A trapped electron with 26 nuclei, in a field

An electron spin 1/2 has H = 600 Sᶻ + Σ A S·I (model values, MHz) with 6 × ³⁹K (I = 3/2, A = 40), 8 × ³⁵Cl (I = 3/2, A = 20) and 12 × ¹⁹F (I = 1/2, A = 1). Bound the lowest energy E at M = Sᶻ + Σ Iᶻ = −33/2, 1/2 and 27/2.

Bounds are rounded outwards (lower ones down, upper ones up), and the pieces' minima and the coefficients in Hψ/ψ are rounded down. Gains and percentages come from the printed bounds.

A star of bonds has no sign problem, so by Perron–Frobenius each group's total spin K is maximal in the lowest state, K = (9, 12, 6). Give each a piece A S·K + βSᶻ − μm, with m = Sᶻ + Kᶻ. These sum to H − μM if Σβ = 600 + 2μ, and then E ≥ μM + the sum of their minima. Their lower Breit–Rabi levels are −A/4 − μm − ½√(A²(K+½)² + 2Aβm + β²), or AK/2 ± β/2 − μm in the stretched states m = ±(K+½). With μ = 0, β = (396, 195, 9) gives E ≥ −387.656 − 223.074 − 7.705 = −618.435 at every M.

Barta's bound is E ≥ min Hψ/ψ for any ψ > 0, with the off-diagonal elements made negative. View a group as 2K qubits with n up, and take ψ = Π zⁿ. To the diagonal energy, flip-flops add −Σ|A|z(2K − n)/2 with the electron up, and −Σ|A|n/(2z) with it down.

M = −33/2. The basis state Sᶻ = −1/2, Kᶻ = (2, −12, −6) gives E ≤ −(600 + 40×2 − 20×12 − 1×6)/2 = −217. With μ = −14 the minima are:
  A = 40, β = 301, at m = −5/2: −10 − 35 − ½√(380² − 60200 + 301²) ≥ −254.047
  A = 20, β = 279, at m = −17/2: −5 − 119 − ½√(250² − 94860 + 279²) ≥ −230.632
  A = 1, β = −8, at m = −11/2: −0.25 − 77 − ½√(6.5² + 88 + 8²) ≥ −84.219
So E ≥ −254.047 − 230.632 − 84.219 + 231 = −337.898. With z = (1, 0.33, 0.013), Hψ/ψ is at least:
  electron up, Σn = 10: −442.278 + 40n₁ + 13.3n₂ + 0.506n₃, least at (0, 0, 10): −437.218
  electron down, Σn = 11: 3 − 40n₁ − 40.304n₂ − 38.962n₃, least at (0, 11, 0): −440.344
So E ≥ −440.344 by Barta. Diagonalizing 144 states certifies [−328.560, −328.559], with ⟨Kᶻ⟩ ≈ (−1.44, −8.79, −6.00).

M = 1/2. The basis state Sᶻ = −1/2, Kᶻ = (9, −2, −6) gives E ≤ −(600 + 40×9 − 20×2 − 1×6)/2 = −457. With μ = −8.2 the minima are:
  A = 40, β = 226, at m = 11/2: −10 + 45.1 − ½√(380² + 99440 + 226²) ≥ −236.431
  A = 20, β = 359, at m = 1/2: −5 + 4.1 − ½√(250² + 7180 + 359²) ≥ −223.701
  A = 1, β = −1.4, at m = −13/2 (stretched): 3 + 0.7 − 53.3 ≥ −49.600
So E ≥ −236.431 − 223.701 − 49.600 − 4.1 = −513.832. With z = (1.87, 1.98, 1), Hψ/ψ is at least:
  electron up, Σn = 27: −1157.4 + 57.4n₁ + 29.8n₂ + n₃, least at (0, 15, 12): −698.4
  electron down, Σn = 28: 3 − 30.696n₁ − 15.051n₂ − n₃, least at (18, 10, 0): −700.038
So E ≥ −700.038 by Barta. Diagonalizing 469 states certifies [−505.434, −505.433], with ⟨Kᶻ⟩ ≈ (6.01, 0.91, −6.00).

M = 27/2. The basis state Sᶻ = −1/2, Kᶻ = (9, 11, −6) gives E ≤ −(600 + 40×9 + 20×11 − 1×6)/2 = −587. With μ = −5.6 the minima are:
  A = 40, β = 294.8, at m = 17/2: −10 + 47.6 − ½√(380² + 200464 + 294.8²) ≥ −290.947
  A = 20, β = 293, at m = 21/2: −5 + 58.8 − ½√(250² + 123060 + 293²) ≥ −206.685
  A = 1, β = 1, at m = −13/2 (stretched): 3 − 0.5 − 36.4 ≥ −33.900
So E ≥ −290.947 − 206.685 − 33.900 − 75.6 = −607.132. With z = (3.7, 8.4, 1), Hψ/ψ is at least:
  electron up, Σn = 40: −3357 + 94n₁ + 94n₂ + n₃, least at (18, 10, 12): −713
  electron down, Σn = 41: 3 − 25.406n₁ − 11.191n₂ − n₃, least at (18, 23, 0): −711.701
So E ≥ −713 by Barta. Diagonalizing 221 states certifies [−598.7084, −598.7083], with ⟨Kᶻ⟩ ≈ (8.82, 11.17, −6.00).

Each bound's distance from the upper end of E's enclosure, relative to that end's gain below the basis state. The last two bounds optimize a log ψ that is quadratic in the n's:
M | gain | pieces | Barta | quadratic, lower | quadratic, upper
−33/2 | 111.559 | 8.4% | 100% | −328.96 (0.36%) | −328.558 (<0.01%)
1/2 | 48.433 | 17% | 402% | −512.85 (15%) | −505.403 (0.062%)
27/2 | 11.7083 | 72% | 976% | −606.67 (68%) | −598.7077 (<0.01%)